Particular solutions in a notched heptagon

The vertices are A(0, 0), B(1, 0), C(5, 1), D(5, 3), E(2, 3), F(4, 4) and G(0, 4), anticlockwise. Enclose the lowest eigenvalues of the continuum −∇² with hard walls.

Bounds are rounded outwards (lower ones down, upper ones up), and the relative error ε is rounded up.

In polar coordinates about a corner, with θ = 0 on the next side and continuous across the polygon, write [ν] = J_ν(1.29r) sin νθ. If ν is a multiple of 180°/angle, this vanishes on both adjacent sides. The sum u of the terms below solves −∇²u = 1.29²u exactly, and is fitted to be small on the walls. Every fit starts from an accurate finite-element estimate of the level.

corner | angle | terms | r, θ at (1.5, 1.5) | value there
A | 90° | −1.56[2] − 0.24[4] | 2.121, 45.0° | −0.738
B | 165.96° | 1.03[1.085] + 1.28[2.169] − 1.44[3.254] | 1.581, 57.5° | 0.868
C | 104.04° | 1.42[1.730] − 1.3[3.460] | 3.536, 81.9° | 0.598
D | 90° | −1.28[2] | 3.808, 23.2° | −0.071
E | 333.43° | 0.99[0.540] − 0.8[1.080] + 0.22[1.620] − 0.54[2.159] + 0.19[2.699] + 1.01[3.239] + 0.25[3.779] | 1.581, 225.0° | 0.699
F | 26.57° | −2.4[6.776] | 3.536, 45.0° | 0.081
G | 90° | −1.18[2] | 2.915, 31.0° | −0.434

side | u at its midpoint, corner by corner | proved bound on its size along the side
AB | 0.0126 + 0.3583 − 0.6651 + 0.2870 + 0.0063 = −0.0009 | 0.0043
BC | −0.2332 − 0.4123 + 0.4563 − 0.0714 + 0.2706 = 0.0100 | 0.012
CD | 0.2874 − 0.3984 − 0.1279 − 0.0064 + 0.2485 = 0.0032 | 0.0097
DE | 0.3314 − 0.5741 + 0.3349 − 0.0001 − 0.0948 = −0.0027 | 0.013
EF | 0.3842 − 0.4641 − 0.0536 + 0.2804 − 0.1464 = 0.0005 | 0.012
FG | 0.327 − 0.127 − 0.485 + 0.264 + 0.004 = −0.017 | 0.024
GA | 0.1501 − 0.1731 + 0.1532 − 0.1327 = −0.0025 | 0.0074

On the disc of radius 1.3 about (1.5, 1.5), the angular mean of u is 1.003 J₀(1.29r), whose square integrates to 1.003²π×1.3²(J₀² + J₁²), with J₀ = 0.411 and J₁ = 0.576 at the rim. So ‖u‖ ≥ 1.63. Then ε = (wall maximum)√area/‖u‖ ≤ 0.024√16/1.63 ≤ 0.059, and Moler–Payne puts a level between 1.29²/(1 ± ε), in [1.57, 1.77]. It is λ₁, since finite elements prove λ₂ ≥ 2.89. Longer sums, with the wavenumber refitted, give:

terms | relative error ε | lower | upper | time
24 | 0.016 | 1.641 | 1.696 | 0.3 s
32 | 0.011 | 1.649 | 1.687 | 0.5 s
40 | 0.0027 | 1.6636 | 1.6727 | 0.5 s
48 | 0.0012 | 1.6661 | 1.6702 | 0.6 s

With one corner left out and all 40 terms placed at the others, ε is useless without E (ν = 0.540), 0.016 without B (ν = 1.085), 0.0040 without C (ν = 1.730), 0.0027 without F (ν = 6.776), 0.0025 without A (ν = 2), 0.0025 without D (ν = 2) and 0.0025 without G (ν = 2).

Higher levels are enclosed in the same way, and numbered by finite-element bounds on their neighbours.

level | the one before ≤ | the next ≥ | ε, 48 terms | enclosure
2 | 1.67 | 4.09 | 0.00082 | 2.9265 to 2.9314
3 | 2.93 | 4.95 | 0.0019 | 4.175 to 4.192
4 | 4.19 | 6.66 | 0.0019 | 5.027 to 5.047